A lower bound worked in full for vinylsilylene (H₂CCHSiH) with Si–C1 at 2.7 Å, (4e, 4o)

The model geometry is planar Cs, with these bond lengths in Å: Si–C1 1.89; C1–C2 1.35; Si–H1 1.53; C1–H2 1.09; C2–H3 1.09; C2–H4 1.09. Angles: Si–C1–C2 118°, H2–C1–C2 118°, H3–C2–C1 121°, H4–C2–C1 123°, H1–Si–C1 96°. Dihedrals: Si–C1–C2–H3 0°, H1–Si–C1–C2 180°. From there Si–C1 is set to 2.7 Å, the pieces moving rigidly. H is the Coulomb Hamiltonian of 4 electrons in the 4 natural orbitals of a ¹A′ CASSCF/cc-pVDZ solution, with 13 inner orbitals (11 a′, 2 a″) kept full.

Orbitals (Cs labels; main atomic weights):
1 (a′): on Si; Si 3s 68%, Si 3p 21%
2 (a′): σ(Si–C1); Si 3p 45%, C1 2p 37%
3 (a′): σ*(Si–C1); Si 3p 54%, C1 2p 29%
4 (a″): Si 3pπ

With E_pq = Σ_σ a†_pσ a_qσ, and leaving out the constant energy of the nuclei and inner orbitals, H = Σ h_pq E_pq + ½ Σ (pq|rs)(E_pq E_rs − δ_qr E_ps). The integrals below, rounded to whole millihartrees (mEh), define this finite model, whose lower bounds say nothing about the continuum. Those not related to them by permutation symmetry are zero.
h₁₁ = −1419, h₂₂ = −1245, h₃₃ = −1072, h₄₄ = −1123, h₁₂ = 24, h₁₃ = −67, h₂₃ = 4
(11|11) = 400, (22|22) = 368, (33|33) = 414, (44|44) = 447, (11|22) = 310, (11|33) = 324, (11|44) = 392, (22|33) = 378, (22|44) = 281, (33|44) = 287
(12|12) = 73, (13|13) = 47, (14|14) = 84, (23|23) = 123, (24|24) = 23, (34|34) = 12
(11|12) = 29, (11|13) = 34, (11|23) = −40, (12|13) = −10, (12|22) = −43, (12|23) = −65, (12|33) = −56, (12|44) = 64, (13|22) = −13, (13|23) = −33, (13|33) = 2, (13|44) = 23, (14|24) = 37, (14|34) = 2, (22|23) = 63, (23|33) = 71, (23|44) = −67, (24|34) = −8

Enclose its lowest singlet energy E by a trial state and a certificate short enough to check.

Energy bounds are rounded outwards (lower ones down, upper ones up), and floors on eigenvalues and the certificate's constant are rounded down. Gaps come from the printed energies.

The determinant Φ with occupations |2200⟩ has E₀ = 2h₁₁ + 2h₂₂ + (11|11) + (22|22) + 4(11|22) − 2(12|12) = −3466. These orthogonal functions have its spin:
E₃₂²Φ/2, with coupling to Φ (23|23) = 123, lies −2h₂₂ + 2h₃₃ − (22|22) + (33|33) − 4(11|22) + 4(11|33) + 2(12|12) − 2(13|13) = 500 above it
E₄₁²Φ/2, with coupling to Φ (14|14) = 84, lies −2h₁₁ + 2h₄₄ − (11|11) + (44|44) − 4(11|22) + 4(22|44) + 2(12|12) − 2(24|24) = 623 above it
E₄₁E₄₂Φ, with squared norm 2 and coupling to Φ 2(14|24) = 74
E₃₁E₃₂Φ, with squared norm 2 and coupling to Φ 2(13|23) = −66
E₃₁²E₄₂²Φ/4, with coupling to Φ 0
On Φ and these, H − E₀ has the lower triangle [0; 123, 500; 84, 0, 623; 74, 0, −144, 1250; −66, 52, 0, 24, 1378; 0, 84, 123, 66, −74, 1061]. The coefficients 1, −0.24, −0.15, −0.07, 0.06, 0.04 give E ≤ −3466 − 55.4559/1.0987 ≤ −3516.47. Full CI, which is numerically exact, gives E ≤ −3519.856, so the correlation energy E₀ − E is 53.856 mEh.

On 4 electrons, H is a sum over pairs of K = (h + h′)/3 + v, where h and h′ act on the pair's two electrons and v is their repulsion. A singlet has on average 3 singlet and 3 triplet pairs. Each costs at least K's lowest eigenvalue for its spin (the D condition). The normalized pair 11 has 2×(−1419)/3 + 400 = −546.0, and 12 has (−1419 − 1245)/3 + 310 ± 73. Here are K's blocks, as rounded lower triangles, each with a floor on its eigenvalues that was proved by exact elimination.
Singlet 11, 12, 13, 22, 23, 33, 44: [−546.0; 52.3, −505.0; 16.5, −48.7, −459.3; 73.0, −49.5, −91.9, −462.0; −14.1, −100.3, −81.0, 91.0, −271.3; 47.0, −46.7, −28.8, 123.0, 102.3, −300.7; 84.0, 52.3, 2.8, 23.0, −11.3, 12.0, −301.7] ≥ −665.4
Singlet 14, 24, 34: [−371.3; 109.0, −485.3; 2.7, −73.7, −432.7] ≥ −580.4
Triplet 12, 13, 23: [−651.0; −28.7, −553.3; −29.7, −15.0, −517.3] ≥ −666.0
Triplet 14, 24, 34: [−539.3; 35.0, −531.3; −1.3, −57.7, −456.7] ≥ −584.0
So E ≥ −3×665.4 − 3×666.0 = −3994.2, a gap of 881% of the correlation energy.

Holes give the Q condition. The full shell has the Fock elements F₁₁ = −1419 + 400 + 2×310 − 73 + 2×324 − 47 + 2×392 − 84 = 829, F₂₂ = −1245 + 368 + 2×310 − 73 + 2×378 − 123 + 2×281 − 23 = 842, F₃₃ = −1072 + 414 + 2×324 − 47 + 2×378 − 123 + 2×287 − 12 = 1138, F₄₄ = −1123 + 447 + 2×392 − 84 + 2×281 − 23 + 2×287 − 12 = 1125, F₁₂ = 22, F₁₃ = 52 and F₂₃ = −58, and the energy tr(h + F) = −925. Its 4 holes have −F for h and the same repulsion, and form 3 singlet and 3 triplet pairs.
Singlet 11, 12, 13, 22, 23, 33, 44: [−152.7; 30.6, −174.0; 23.6, −30.7, −284.7; 73.0, −71.2, −91.9, −193.3; −14.1, −95.3, −96.3, 116.4, −159.0; 47.0, −46.7, −21.7, 123.0, 127.8, −344.7; 84.0, 52.3, 2.8, 23.0, −11.3, 12.0, −303.0] ≥ −445.5
Singlet 14, 24, 34: [−175.3; 93.7, −351.7; 7.7, −55.7, −455.3] ≥ −487.0
Triplet 12, 13, 23: [−320.0; −10.7, −378.7; −34.7, −30.3, −405.0] ≥ −435.6
Triplet 14, 24, 34: [−343.3; 19.7, −397.7; 3.7, −39.7, −479.3] ≥ −496.3
So E ≥ −925 − 3×487.0 − 3×496.3 = −3874.9, a gap of 659%.

Subtracting squares first does better. Let γ_pq = ⟨E_pq⟩ and Γ_pq,rs = Σ_στ ⟨a†_pσ a†_qτ a_sτ a_rσ⟩ = Γ_qp,sr = Γ_rs,pq in a real state, so that ⟨H⟩ = Σ h_pq γ_pq + ½ Σ (pr|qs) Γ_pq,rs. ‖B‖² is ⟨B†B⟩ summed over any spin components, P†_pq = a†_p↑a†_q↓ + a†_q↑a†_p↓ (one term if p = q), T†_pq creates a normalized triplet pair, and σ_pq = a†_p σ a_q with Pauli's matrices.
s₁ = ‖P†₂₃ + 0.89P†₂₂ − 0.66P†₁₂ + 0.31P†₃₃‖² = 3.7594 − 0.4356γ₁₁ − 2.2277γ₂₂ − 1.0961γ₃₃ + 1.1748γ₁₂ + 1.32γ₁₃ − 2.4γ₂₃ + 0.4356Γ₁₂,₁₂ + 0.4356Γ₁₂,₂₁ + 0.39605Γ₂₂,₂₂ + Γ₂₃,₂₃ + Γ₂₃,₃₂ + 0.04805Γ₃₃,₃₃ − 1.1748Γ₁₂,₂₂ − 1.32Γ₁₂,₂₃ − 1.32Γ₁₂,₃₂ − 0.4092Γ₁₂,₃₃ + 1.78Γ₂₂,₂₃ + 0.2759Γ₂₂,₃₃ + 0.62Γ₂₃,₃₃
s₂ = ‖P†₁₁ + 0.92P†₁₂ + 0.36P†₄₄ − 0.25P†₂₃‖² = 2.9474 − 1.8464γ₁₁ − 0.9089γ₂₂ − 0.0625γ₃₃ − 0.1296γ₄₄ − 1.84γ₁₂ + 0.46γ₁₃ + 0.5Γ₁₁,₁₁ + 0.8464Γ₁₂,₁₂ + 0.8464Γ₁₂,₂₁ + 0.0625Γ₂₃,₂₃ + 0.0625Γ₂₃,₃₂ + 0.0648Γ₄₄,₄₄ + 1.84Γ₁₁,₁₂ − 0.5Γ₁₁,₂₃ + 0.36Γ₁₁,₄₄ − 0.46Γ₁₂,₂₃ − 0.46Γ₁₂,₃₂ + 0.6624Γ₁₂,₄₄ − 0.18Γ₂₃,₄₄
s₃ = ‖σ₁₁ + 0.53σ₁₂‖² = 3γ₁₁ + 0.8427γ₂₂ + 3.18γ₁₂ − 3Γ₁₁,₁₁ − 0.5618Γ₁₂,₁₂ − 0.2809Γ₁₂,₂₁ − 3.18Γ₁₁,₁₂
s₄ = ‖P†₁₁ + 0.44P†₂₂ + 0.2P†₄₄ + 0.16P†₃₃‖² = 1.2592 − γ₁₁ − 0.1936γ₂₂ − 0.0256γ₃₃ − 0.04γ₄₄ + 0.5Γ₁₁,₁₁ + 0.0968Γ₂₂,₂₂ + 0.0128Γ₃₃,₃₃ + 0.02Γ₄₄,₄₄ + 0.44Γ₁₁,₂₂ + 0.16Γ₁₁,₃₃ + 0.2Γ₁₁,₄₄ + 0.0704Γ₂₂,₃₃ + 0.088Γ₂₂,₄₄ + 0.032Γ₃₃,₄₄
s₅ = ‖P†₂₂ − 0.74P†₁₃ + 0.52P†₂₃ + 0.23P†₃₃‖² = 2.6889 − 0.5476γ₁₁ − 1.2704γ₂₂ − 0.8709γ₃₃ + 0.7696γ₁₂ + 0.3404γ₁₃ − 1.2792γ₂₃ + 0.5476Γ₁₃,₁₃ + 0.5476Γ₁₃,₃₁ + 0.5Γ₂₂,₂₂ + 0.2704Γ₂₃,₂₃ + 0.2704Γ₂₃,₃₂ + 0.02645Γ₃₃,₃₃ − 1.48Γ₁₃,₂₂ − 0.7696Γ₁₃,₂₃ − 0.7696Γ₁₃,₃₂ − 0.3404Γ₁₃,₃₃ + 1.04Γ₂₂,₂₃ + 0.23Γ₂₂,₃₃ + 0.2392Γ₂₃,₃₃
s₆ = ‖P†₁₄ + 0.48P†₂₄‖² = 2.4608 − γ₁₁ − 0.2304γ₂₂ − 1.2304γ₄₄ − 0.96γ₁₂ + Γ₁₄,₁₄ + Γ₁₄,₄₁ + 0.2304Γ₂₄,₂₄ + 0.2304Γ₂₄,₄₂ + 0.96Γ₁₄,₂₄ + 0.96Γ₁₄,₄₂
s₇ = ‖T†₂₃ − 0.86T†₁₂ − 0.79T†₁₃‖² = 7.0911 − 2.04555γ₁₁ − 2.6094γ₂₂ − 2.43615γ₃₃ + 2.37γ₁₂ − 2.58γ₁₃ − 2.0382γ₂₃ + 0.3698Γ₁₂,₁₂ − 0.3698Γ₁₂,₂₁ + 0.31205Γ₁₃,₁₃ − 0.31205Γ₁₃,₃₁ + 0.5Γ₂₃,₂₃ − 0.5Γ₂₃,₃₂ + 0.6794Γ₁₂,₁₃ − 0.86Γ₁₂,₂₃ − 0.6794Γ₁₂,₃₁ + 0.86Γ₁₂,₃₂ − 0.79Γ₁₃,₂₃ + 0.79Γ₁₃,₃₂
s₈ = ‖σ₃₃‖² = 3γ₃₃ − 3Γ₃₃,₃₃
s₉ = ‖E₁₃ − 0.8E₁₂‖² = 0.64γ₂₂ + γ₃₃ − 1.6γ₂₃ + 0.64Γ₁₂,₂₁ + Γ₁₃,₃₁ − 1.6Γ₁₂,₃₁

In ⟨H⟩ − 53s₁ − 63s₂ − 14.6s₃ − 150s₄ − 82s₅ − 103s₆ − 20s₇ − 33.7s₈ − 6.4s₉, these coefficients change:
constant: −3.7594×53 − 2.9474×63 − 1.2592×150 − 2.6889×82 − 2.4608×103 − 7.0911×20 ≥ −1189.59
γ₁₁: −1419 + 0.4356×53 + 1.8464×63 − 3×14.6 + 150 + 0.5476×82 + 103 + 2.04555×20 ≈ −984.58
γ₂₂: −1245 + 2.2277×53 + 0.9089×63 − 0.8427×14.6 + 0.1936×150 + 1.2704×82 + 0.2304×103 + 2.6094×20 − 0.64×6.4 ≈ −876.94
γ₃₃: −1072 + 1.0961×53 + 0.0625×63 + 0.0256×150 + 0.8709×82 + 2.43615×20 − 3×33.7 − 6.4 ≈ −993.49
γ₄₄: −1123 + 0.1296×63 + 0.04×150 + 1.2304×103 ≈ −982.1
γ₁₂: 48 − 1.1748×53 + 1.84×63 − 3.18×14.6 − 0.7696×82 + 0.96×103 − 2.37×20 ≈ 43.6
γ₁₃: −134 − 1.32×53 − 0.46×63 − 0.3404×82 + 2.58×20 ≈ −209.25
γ₂₃: 8 + 2.4×53 + 1.2792×82 + 2.0382×20 + 1.6×6.4 ≈ 291.1
Γ₁₁,₁₁: 200 − 0.5×63 + 3×14.6 − 0.5×150 = 137.3
Γ₁₂,₁₂: 310 − 0.4356×53 − 0.8464×63 + 0.5618×14.6 − 0.3698×20 ≈ 234.4
Γ₁₂,₂₁: 73 − 0.4356×53 − 0.8464×63 + 0.2809×14.6 + 0.3698×20 − 0.64×6.4 ≈ 3.99
Γ₁₃,₁₃: 324 − 0.5476×82 − 0.31205×20 ≈ 272.86
Γ₁₃,₃₁: 47 − 0.5476×82 + 0.31205×20 − 6.4 ≈ 1.94
Γ₁₄,₁₄: 392 − 103 = 289
Γ₁₄,₄₁: 84 − 103 = −19
Γ₂₂,₂₂: 184 − 0.39605×53 − 0.0968×150 − 0.5×82 ≈ 107.49
Γ₂₃,₂₃: 378 − 53 − 0.0625×63 − 0.2704×82 − 0.5×20 ≈ 288.89
Γ₂₃,₃₂: 123 − 53 − 0.0625×63 − 0.2704×82 + 0.5×20 ≈ 53.89
Γ₂₄,₂₄: 281 − 0.2304×103 ≈ 257.27
Γ₂₄,₄₂: 23 − 0.2304×103 ≈ −0.73
Γ₃₃,₃₃: 207 − 0.04805×53 − 0.0128×150 − 0.02645×82 + 3×33.7 ≈ 301.46
Γ₄₄,₄₄: 223.5 − 0.0648×63 − 0.02×150 ≈ 216.42
Γ₁₁,₁₂: 58 − 1.84×63 + 3.18×14.6 ≈ −11.49
Γ₁₁,₂₂: 73 − 0.44×150 = 7
Γ₁₁,₂₃: −20 + 0.5×63 = 11.5
Γ₁₁,₃₃: 47 − 0.16×150 = 23
Γ₁₁,₄₄: 84 − 0.36×63 − 0.2×150 = 31.32
Γ₁₂,₁₃: −80 − 0.6794×20 ≈ −93.59
Γ₁₂,₂₂: −86 + 1.1748×53 ≈ −23.74
Γ₁₂,₂₃: −130 + 1.32×53 + 0.46×63 + 0.86×20 = −13.86
Γ₁₂,₃₁: −20 + 0.6794×20 + 1.6×6.4 ≈ 3.83
Γ₁₂,₃₂: −26 + 1.32×53 + 0.46×63 − 0.86×20 = 55.74
Γ₁₂,₃₃: −66 + 0.4092×53 ≈ −44.31
Γ₁₂,₄₄: 74 − 0.6624×63 ≈ 32.27
Γ₁₃,₂₂: −130 + 1.48×82 = −8.64
Γ₁₃,₂₃: −112 + 0.7696×82 + 0.79×20 ≈ −33.09
Γ₁₃,₃₂: −66 + 0.7696×82 − 0.79×20 ≈ −18.69
Γ₁₃,₃₃: 4 + 0.3404×82 ≈ 31.91
Γ₁₄,₂₄: 128 − 0.96×103 = 29.12
Γ₁₄,₄₂: 74 − 0.96×103 = −24.88
Γ₂₂,₂₃: 126 − 1.78×53 − 1.04×82 = −53.62
Γ₂₂,₃₃: 123 − 0.2759×53 − 0.0704×150 − 0.23×82 ≈ 78.96
Γ₂₂,₄₄: 23 − 0.088×150 = 9.8
Γ₂₃,₃₃: 142 − 0.62×53 − 0.2392×82 ≈ 89.53
Γ₂₃,₄₄: −16 + 0.18×63 = −4.66
Γ₃₃,₄₄: 12 − 0.032×150 = 7.2
Sharing each, unrounded, among its equal moments gives new integrals, and a new K.
Singlet 11, 12, 13, 22, 23, 33, 44: [−381.78; 2.15, −382.12; −1.24, 3.64, −384.56; 7.00, −6.51, −6.11, −369.65; 8.13, −13.94, −18.63, 30.70, −280.70; 23.00, −31.33, −26.76, 78.96, 131.92, −59.40; 31.32, 22.82, 2.83, 9.80, −3.30, 7.20, −221.90] ≥ −389.08
Singlet 14, 24, 34: [−385.56; 9.39, −363.14; −9.88, −26.48, −359.53] ≥ −389.00
Triplet 12, 13, 23: [−390.10; −0.19, −388.44; 0.08, 0.07, −388.48] ≥ −390.13
Triplet 14, 24, 34: [−347.56; 34.27, −361.68; −13.88, −10.48, −383.53] ≥ −389.82
So E ≥ −1189.59 − 3×389.08 − 3×390.13 = −3527.22, a gap of 14%, and with the short trial state −3527.22 ≤ E ≤ −3516.47.

What each square buys, with the weights optimized afresh each time:
square | E ≥ with those up to it | E ≥ with all but it
s₁ | −3789 | −3612.9
s₂ | −3743 | −3657.8
s₃ | −3706.0 | −3615.2
s₄ | −3628.5 | −3649.3
s₅ | −3591.8 | −3614.6
s₆ | −3559.5 | −3581.2
s₇ | −3549.4 | −3557.5
s₈ | −3534.4 | −3546.5
s₉ | −3526.2 | −3534.4

A semidefinite program over all squares of aa, a†a† and a†a (DQG) certifies −3520.518 (a gap of 1.2%, in 0.02 s). Adding T1 and T2′, the sums of two squares of cubic operators whose three-electron terms cancel, gives −3519.857 (exact but for rounding).